The dipole moment μ_y of 2-fluorothiophene from density matrices under an energy cap

2-Fluorothiophene, C₄H₃FS, is the planar ring S–C(F)–CH–CH–CH, numbered 1 to 5 in that order, with F6 on C2. The ring atoms lie on a circle in the yz plane, with z pointing from its centre to S1 and numbers increasing from +z towards +y, and outside bonds are radial. It has S1–C2 = 1.73, C2–C3 = 1.38, C3–C4 = 1.42, C4–C5 = 1.38, C5–S1 = 1.72, C2–F6 = 1.32 and C–H = 1.09 Å. Ĥ is the Coulomb Hamiltonian of 8 π electrons (44 more are frozen) in 6 orbitals: π₁² π₂² π₃² π₄² of Hartree–Fock (RHF) in cc-pVDZ, and the 2 virtual π combinations closest to the STO-3G space. Its rounded integrals define a finite-basis problem, not the continuum one. Energies are in mEh, with totals counted from E(RHF) = −650.146 Eh. The Fock levels are π₁ −720 (85% on F6), π₂ −527 (32% on S1), π₃ −355 (53% on S1), π₄ −330 (37% on C5), π₅ 206 (33% on C2) and π₆ 345 (37% on C4). Percentages are uncertified weights of orbitals on atoms and, below, of vectors in excitations i → a of the RHF determinant (only the largest are listed).

ψ is the lowest of 105 ¹A′ states (in Cs), and A is the dipole moment μ_y, Σqy over all charges q, about the centre of nuclear charge (in D). Operators are projected on these states. Enclose ⟨A⟩ in ψ by semidefinite programs over the 372 elements of the one- and two-electron density matrices, given the electron number N, the spin S and an upper bound U on the energy. Bounds are rounded outwards. Widths are taken from the printed bounds; other table entries, intermediate steps and diagnostics use unrounded values.

The one-electron matrix of A has the rounded eigenvalues −10.51, −4.11, −1.49, 1.91, 5.44, 8.11, and the frozen electrons add 6.74. Filling the unrounded ones from either end with 4 pairs gives A₋ = −21.7 ≤ A ≤ A₊ = 34.7. Shell by shell, RHF gives 6.739 (frozen electrons) − 2×9.702 (π₁) + 2×1.865 (π₂) + 2×1.849 (π₃) + 2×1.814 (π₄) ≈ −1.61. Every state has ⟨O†O⟩ ≥ 0 for O ~ aa (D), a†a† (Q) and a†a (G), and ⟨O†O + OO†⟩ ≥ 0 for aaa (T1) and a†aa (T2). For O ~ a†a that keep its spin and spatial symmetry, the eigenstate ψ also obeys 15 Brillouin equations ⟨[Ĥ, O]⟩ = 0 (B) and, being the lowest, stability, ⟨[O†, [Ĥ, O]]⟩ ≥ 0 (St). So ⟨A⟩ lies between the extremes of A over all density matrices that pass these tests and have ⟨Ĥ⟩ ≤ U; no gap is needed. With U = −46.80, from full CI, verified dual solutions give these intervals, whose widths are in units of 0.107, the distance from RHF's −1.607 to the uncertified true −1.714:
conditions | largest block | seconds | energy ≥ | ⟨A⟩ | width
D and occupations ≤ 2 | 21 | 0.12 | −2279 | [−21.7, 30.4] | 490
DQ | 21 | 0.18 | −88 | [−4.7, 1.4] | 57
DQG | 36 | 0.38 | −49.4 | [−2.5, −0.9] | 15
DQG + B | 36 | 0.35 | −49.4 | [−1.91, −1.51] | 3.7
DQG + T1 + T2 | 216 | 6.2 | −46.815 | [−1.77, −1.66] | 1.0
DQG + T1 + T2 + B | 216 | 6.1 | −46.815 | [−1.726, −1.702] | 0.22

B removes 75% of the DQG width. It cannot raise the energy bound, since the relaxed set is closed under orbital rotations. T1 and T2 take the distance from that bound to U from 2.6 to 0.015, for which a square-root law predicts a width of 1.6×√(0.015/2.6) ≈ 0.12; it is 0.11. Keeping occupations between 0 and 2, DQG + B gives [−1.99, −1.41] without D, [−2.3, −0.7] without Q and [−2.8, −0.5] without G.

On states of this N and S, with the squares O†O sorted by O's spin, the DQG certificates read, with rounded multipliers, A + 2.5 ⪰ 0.141(U − Ĥ) + squares, whose mean in ψ includes 43% from singlet G, 29% from singlet Q and 12% from triplet G; and −0.9 − A ⪰ 0.146(U − Ĥ) + squares, whose mean in ψ includes 42% from singlet G, 28% from singlet Q and 11% from triplet G. DQG's extreme one-electron density matrices (uncertified) differ most in:
element | of A | at the minimum | in ψ | at the maximum
π₄–π₅ | 3.35 | −0.092 | −0.011 | 0.071
π₃–π₆ | 1.8 | −0.034 | 0.004 | 0.042
π₁–π₅ | 0.54 | −0.013 | −0.001 | 0.016
π₁–π₆ | 0.35 | −0.009 | −0.001 | 0.009
The minimum has |⟨[Ĥ, O]⟩| = 86 for the rotation of π₄ into π₅, and a violated doublet T2 condition, led by a†(π₄) a(π₃) a(π₅). The maximum has |⟨[Ĥ, O]⟩| = 85 for the rotation of π₄ into π₅, and a violated doublet T2 condition, led by a†(π₄) a(π₃) a(π₅).

Looser caps give these intervals, beside the extremes over genuine states under the same cap:
cap U | all ¹A′ states (uncertified) | DQG | DQG + B | DQG + B + St
none | – | [−21.7, 34.7] | [−18.5, 33.7] | [−10.4, 16.8]
0 (RHF) | [−4.9, 1.7] | [−5.0, 1.8] | [−2.9, −0.3] | [−2.9, −0.3]
−45.4 (CISD) | [−2.3, −1.2] | [−2.7, −0.7] | [−1.95, −1.45] | [−1.95, −1.45]
−46.80 (full CI) | [−1.757, −1.671] | [−2.5, −0.9] | [−1.91, −1.51] | [−1.91, −1.51]

Under the RHF and CISD caps, DQG + B gives a narrower interval than perfect knowledge of which density matrices belong to states would. With no cap, B and St leave 48% of DQG's interval, and B alone 93%. The RHF value, −1.6069, is first excluded by DQG + T1 + T2, and DQG + T1 + T2 + B proves that correlation in this space lowers ⟨A⟩ by 0.095 to 0.120 D. ⟨A⟩ is negative, as DQG is the first to prove.